One qubit and two modes with rotating-wave and quadrature coupling

With Pauli matrices X, Y, Z and untruncated oscillators a and b, in units of a's quantum,
H = 0.25Z + a†a + b†b + [(0.4X − 0.4iY)a† + h.c.] + [0.5iYb† + h.c.].
Bound the ground energy E from below, by sums of squares and by constraints on the ground state's moments.

Bounds are rounded outwards (lower ones down, upper ones up). Gaps and percentages come from the printed numbers, unless stated otherwise.

H is real and commutes with Z(−1)^(a†a + b†b). A Ritz state with up to 8 quanta gives E ≤ −0.53704906, which is S ≈ 0.287 below the uncoupled level at −0.250. Dropping the squares A†A with A = 0.4X − 0.4iY + a and A†A with A = 0.5iY + b leaves −0.57 − 0.07Z, so E ≥ −0.6400, a gap of 0.36 S.

Any other squares A†A may be dropped too, if what remains acts on the qubit alone. Letting A combine a, a†, b, b† and qubit operators of the same symmetry gives −0.5836, closing 55% of that gap. Further terms in A, the best pair first:
Za and Za†: −0.5477, 90% closed (in their place, the pair with Zb would reach about −0.5552).
Zb and Zb†: −0.5396, 98% closed.

Rounded, such a certificate is H = R + Σ Qᵢⱼvᵢ†vⱼ, with Q positive semidefinite and given by its lower triangle:
v = (X, iY, a, a†, b, b†, Za, Za†, Zb, Zb†),
Q = [0.25; −0.107, 0.25; 0.167, −0.179, 0.487; 0.033, 0.021, 0, 0.013; −0.004, 0.236, 0.004, 0.023, 0.491; 0.004, −0.014, −0.023, −0.004, 0, 0.009; −0.179, 0.167, −0.011, 0, 0.004, −0.048, 0.487; 0.021, 0.033, 0, 0.011, 0.048, −0.004, 0, 0.013; 0.236, −0.004, 0.004, 0.048, −0.007, 0, 0.004, 0.023, 0.491; −0.014, 0.004, −0.048, −0.004, 0, 0.007, −0.023, −0.004, 0, 0.009].
Expanding reproduces H's terms with oscillators, for example:
Xa: 0.167 + 0.033 + 0.167 + 0.033 = 0.4
iYa: 0.179 + 0.021 + 0.179 + 0.021 = 0.4
iYb: −0.236 − 0.014 − 0.236 − 0.014 = −0.5
a†a: 0.487 + 0.013 + 0.487 + 0.013 = 1
b†b: 0.491 + 0.009 + 0.491 + 0.009 = 1
Xb: −0.004 + 0.004 − 0.004 + 0.004 = 0
ab: −0.023 + 0.023 − 0.023 + 0.023 = 0
b†a: 0.004 − 0.004 + 0.004 − 0.004 = 0
Za†a: −2·0.011 + 2·0.011 = 0
Zab: −0.048 + 0.048 + 0.048 − 0.048 = 0
What remains is R = −0.544, so E ≥ −0.544. This short version closes 93% of the first gap.

Allowing every A that is linear in the oscillators is the same as minimizing ⟨H⟩ over moments of degree 2 with all ⟨A†A⟩ ≥ 0, and gives −0.5396. An eigenstate also has ⟨[H, O]⟩ = 0, which that optimum violates. Of the most violated cases, these four gain most, with shares from unrounded bounds:
[H, iYb] = 0.5 + 0.5Xb − iYb − 0.8(Zab + Za†b) has the mean −0.017. Imposed alone, it closes 7.7% of what is left.
[H, Xb] = 0.5Z − Xb + 0.5iYb + 0.8(Zab − Za†b) − Zb² + Zb†b has the mean 0.018. Imposed alone, it closes 2.2% of what is left.
[H, iYa] = −0.4 − 0.4Z + 0.5Xa − iYa − 0.8(Za² + Za†a) has the mean 0.0099. Imposed alone, it closes 1.3% of what is left.
[H, Xa] = −0.4 − 0.4Z − Xa + 0.5iYa + 0.8(Za² − Za†a) − Zab + Zb†a has the mean −0.0086. Imposed alone, it closes under 1% of what is left.
A ground state has ⟨O†[H, O]⟩ ≥ 0 as well, since O cannot lower its energy. The cases that limit the fourth moments are
O = a²: ⟨0.8Xa†²a − 0.8iYa†²a + 2a†²a²⟩ ≤ 0.
O = ab: ⟨0.5iYa†b†a + 0.4Xa†b†b − 0.4iYa†b†b + 2a†b†ab⟩ ≤ 0.
O = b²: ⟨iYb†²b + 2b†²b²⟩ ≤ 0.

In the table O runs over the products whose commutator fits the degree, and ⟨Oᵢ†[H, Oⱼ]⟩ is a positive matrix.
constraints | moments | lower bound | gap/S | time
degree 2: squares | 17 | −0.5396 | 0.0089 | 10 ms
and [H, O] | 17 | −0.5393 | 0.0078 | 10 ms
and O†[H, O] | 17 | −0.5393 | 0.0078 | 20 ms
degree 4: squares alone | 75 | −0.5396 | 0.0089 | 40 ms
and O†[H, O] for O = a², ab, b² | 75 | −0.537074 | 8.7e-5 | 40 ms
and [H, O] | 75 | −0.537070 | 7.3e-5 | 40 ms
and O†[H, O] | 75 | −0.53704909 | 1.0e-7 | 80 ms
Squares of degree 4 alone gain nothing, as their quartic terms cannot cancel. The solver's residuals are bounded with the ground state's ‖aᵏψ‖ ≤ 0.8ᵏ and ‖bᵏψ‖ ≤ 0.5ᵏ, which follow from taking those powers for O. Maximizing ⟨H⟩ under the last row's constraints gives E ≤ −0.5333 with no trial state.

With ⟨H⟩ held below the Ritz bound, the sixth row encloses these moments of the equal mixture of ground states:
moment | first row's optimum (uncertified) | proved
⟨Z⟩ | 0.213 | [0.1949, 0.1954]
⟨Xa⟩ | −0.358 | [−0.3510, −0.3507]
⟨iYa⟩ | −0.471 | [−0.4600, −0.4597]
⟨iYb⟩ | 0.423 | [0.4152, 0.4154]
⟨a²⟩ | −0.045 | [−0.0437, −0.0435]
⟨a†a⟩ | 0.303 | [0.2924, 0.2926]
⟨b†b⟩ | 0.191 | [0.1854, 0.1856]